Ground-state bootstrap of two coupled Kerr oscillators and one linear mode with two-photon driving

Bosonic modes a, b and c have, with no cut-off on the number of quanta,
  H = a†²a² − a†a + 2b†²b² + b†b + 2(b†² + b²) + 4c†c − 0.5(a†b† + ab) + 0.5(b†c + c†b).
Bound its lowest eigenvalue E₀ on both sides.

Bounds, including derived ones, are rounded outwards (lower ones down, upper ones up). Widths and growth factors come from the printed numbers.

Means are taken in a ground state, averaged over (a, b, c) → (−a, −b, −c) and complex conjugation, so they are real. The equations of motion are
  [a, H] = 2a†a² − a − 0.5b†
  [b, H] = 4b†b² − 0.5a† + 4b† + b + 0.5c
  [c, H] = 0.5b + 4c
Stationarity, ⟨[O, H]⟩ = 0, gives
  O = a²: 4⟨a†a³⟩ − ⟨b†a⟩ = 0
  O = a†b: −2⟨a†b†a²⟩ + 4⟨b†²ab⟩ − 0.5⟨a²⟩ + 4⟨ab⟩ + 2⟨b†a⟩ + 0.5⟨c†a⟩ + 0.5⟨b²⟩ = 0
  O = ab: 2⟨a†a²b⟩ + 4⟨b†ab²⟩ − 0.5⟨a†a⟩ + 4⟨b†a⟩ + 0.5⟨ac⟩ − 0.5⟨b†b⟩ − 0.5 = 0
  O = b²: 8⟨b†b³⟩ − ⟨b†a⟩ + 6⟨b²⟩ + 8⟨b†b⟩ + ⟨bc⟩ + 4 = 0
  O = c²: ⟨bc⟩ + 8⟨c²⟩ = 0
No operator lowers the ground energy, so ⟨O†[H, O]⟩ ≥ 0:
  O = a: −2⟨a†²a²⟩ + ⟨a†a⟩ + 0.5⟨ab⟩ ≥ 0
  O = a†: 2⟨a†²a²⟩ + 3⟨a†a⟩ − 0.5⟨ab⟩ − 1 ≥ 0
  O = b: −4⟨b†²b²⟩ + 0.5⟨ab⟩ − 4⟨b²⟩ − ⟨b†b⟩ − 0.5⟨c†b⟩ ≥ 0
  O = b†: 4⟨b†²b²⟩ − 0.5⟨ab⟩ + 4⟨b²⟩ + 9⟨b†b⟩ + 0.5⟨c†b⟩ + 1 ≥ 0
  O = a†a: 0.5⟨ab⟩ ≥ 0
  O = a†b: 2⟨a†²b†a²b⟩ − 4⟨a†b†²ab²⟩ + 0.5⟨a†a²b⟩ − 4⟨a†ab²⟩ + 2⟨a†b†ab⟩ − 0.5⟨a†c†ab⟩ − 0.5⟨b†ab²⟩ − 4⟨b†²b²⟩ + ⟨ab⟩ − 4⟨b²⟩ − 2⟨b†b⟩ − 0.5⟨c†b⟩ ≥ 0

For a short certificate, H equals −3.34 + Σ v†Gv, where the positive pivots of G's Gaussian elimination show that it is a sum of squares:
  v = (b², ab, b†b, a†a, 1), G = [1.958, 0, 0, 0, 1.84; 0, 0.39, 0, 0, −0.397; 0, 0, 0.042, −0.195, 0.197; 0, 0, −0.195, 1, −1.033; 1.84, −0.397, 0.197, −1.033, 3.239], pivots ≈ 2.0, 0.39, 0.042, 0.095, 0.034
    v†Gv = a†²a² + 2b†²b² − 1.066a†a − 0.397(a†b† + ab) + 1.84(b†² + b²) + 0.436b†b + 3.239
  v = (c, b, a, b†, a†), G = [4, 0.5, 0, 0, 0; 0.5, 0.5, 0.044, 0.16, −0.11; 0, 0.044, 0.029, 0.007, 0; 0, 0.16, 0.007, 0.064, −0.044; 0, −0.11, 0, −0.044, 0.037], pivots ≈ 4.0, 0.44, 0.025, 0.0021, 0.0043
    v†Gv = 0.066a†a − 0.103(a†b† + ab) + 0.16(b†² + b²) + 0.564b†b + 0.5(b†c + c†b) + 4c†c + 0.101
So E₀ ≥ −3.34.

By themselves, squares O†O with O above weight 2 add nothing, since their leading terms can't cancel. They count in the rows that impose both ⟨O†O⟩ ≥ 0 and ⟨O†[H, O]⟩ ≥ 0. The weights are 1 for a and b and 2 for c. The table has the least and greatest ⟨H⟩ that the constraints allow, for all O up to a weight, from exactly checked semidefinite duals. The width between them is relative to 0.693, the best upper bound's gain over the best coherent state, whose energy is about −2.146.

constraints | free moments | lower | upper | width | seconds
squares only | 31 | −2.927 | none | — | 0.03
both, weight 2 | 44 | −2.927 | −1.299 | 2.3 | 0.1
both, weight 3 | 143 | −2.8445 | −2.565 | 0.40 | 2
both, weight 4 | 353 | −2.8390718 | −2.8378 | 0.0018 | 71

A trial state with 18 oscillator states a mode gives E₀ ≤ −2.8390700. With constraints left out at weight 3, each bound's distance from the opposite end of the best interval, [−2.8390718, −2.8390700], grows by the factor in brackets:

restriction | lower | upper
O above weight 2 only annihilates | −2.921 (×15) | −1.658 (×4.3)
O above weight 2 has at most one creation operator | −2.864 (×4.6) | −2.254 (×2.1)
no O above weight 2 mixes modes | −2.878 (×7.2) | −2.094 (×2.7)
⟨O†[H, O]⟩ ≥ 0 only to weight 2, stationarity kept | −2.8447 (×1.0) | −2.342 (×1.8)
⟨O†O⟩ only to weight 2 | −2.891 (×9.6) | −2.346 (×1.8)

With ⟨H⟩ at most the trial state's energy, the constraints bound other means, beside uncertified values.

mean of | certified at weight 3 | an optimum with squares only
a†a | [1.122, 1.182] | 1.12
b†b | [0.635, 0.664] | 0.61
c†c | [0.00816, 0.00880] | 0.0093
a†²a² | [0.307, 0.378] | 0.31
a†² + a² | [−0.457, −0.384] | −0.40
a†b + b†a | [−1.15, −1.04] | −1.04
a†b† + ab | [1.399, 1.480] | 1.46
a†b†ab | [0.814, 0.854] | 0.85

The best coherent state, rounded to a = −0.9i, b = 0.9i and c = −0.1i, gives E₀ ≤ −2.131. On the Fock states |0, 1, 0⟩, |1, 0, 0⟩, |1, 2, 0⟩, |2, 1, 0⟩, |2, 3, 0⟩,
  H = [1, 0, −0.5√2, 0, 0; 0, −1, 2√2, −0.5√2, 0; −0.5√2, 2√2, 5, 0, −0.5√6; 0, −0.5√2, 0, 1, 2√6; 0, 0, −0.5√6, 2√6, 15],
and the vector (−0.08, 1, −0.41, 0.41, −0.14) gives E₀ ≤ −2.45. The ratio ⟨a†²a²⟩/⟨a†a⟩² is in [0.219, 0.301], so the number distribution is narrower than Poisson's. The covariance of a†a and b†b is positive, in [0.02, 0.15].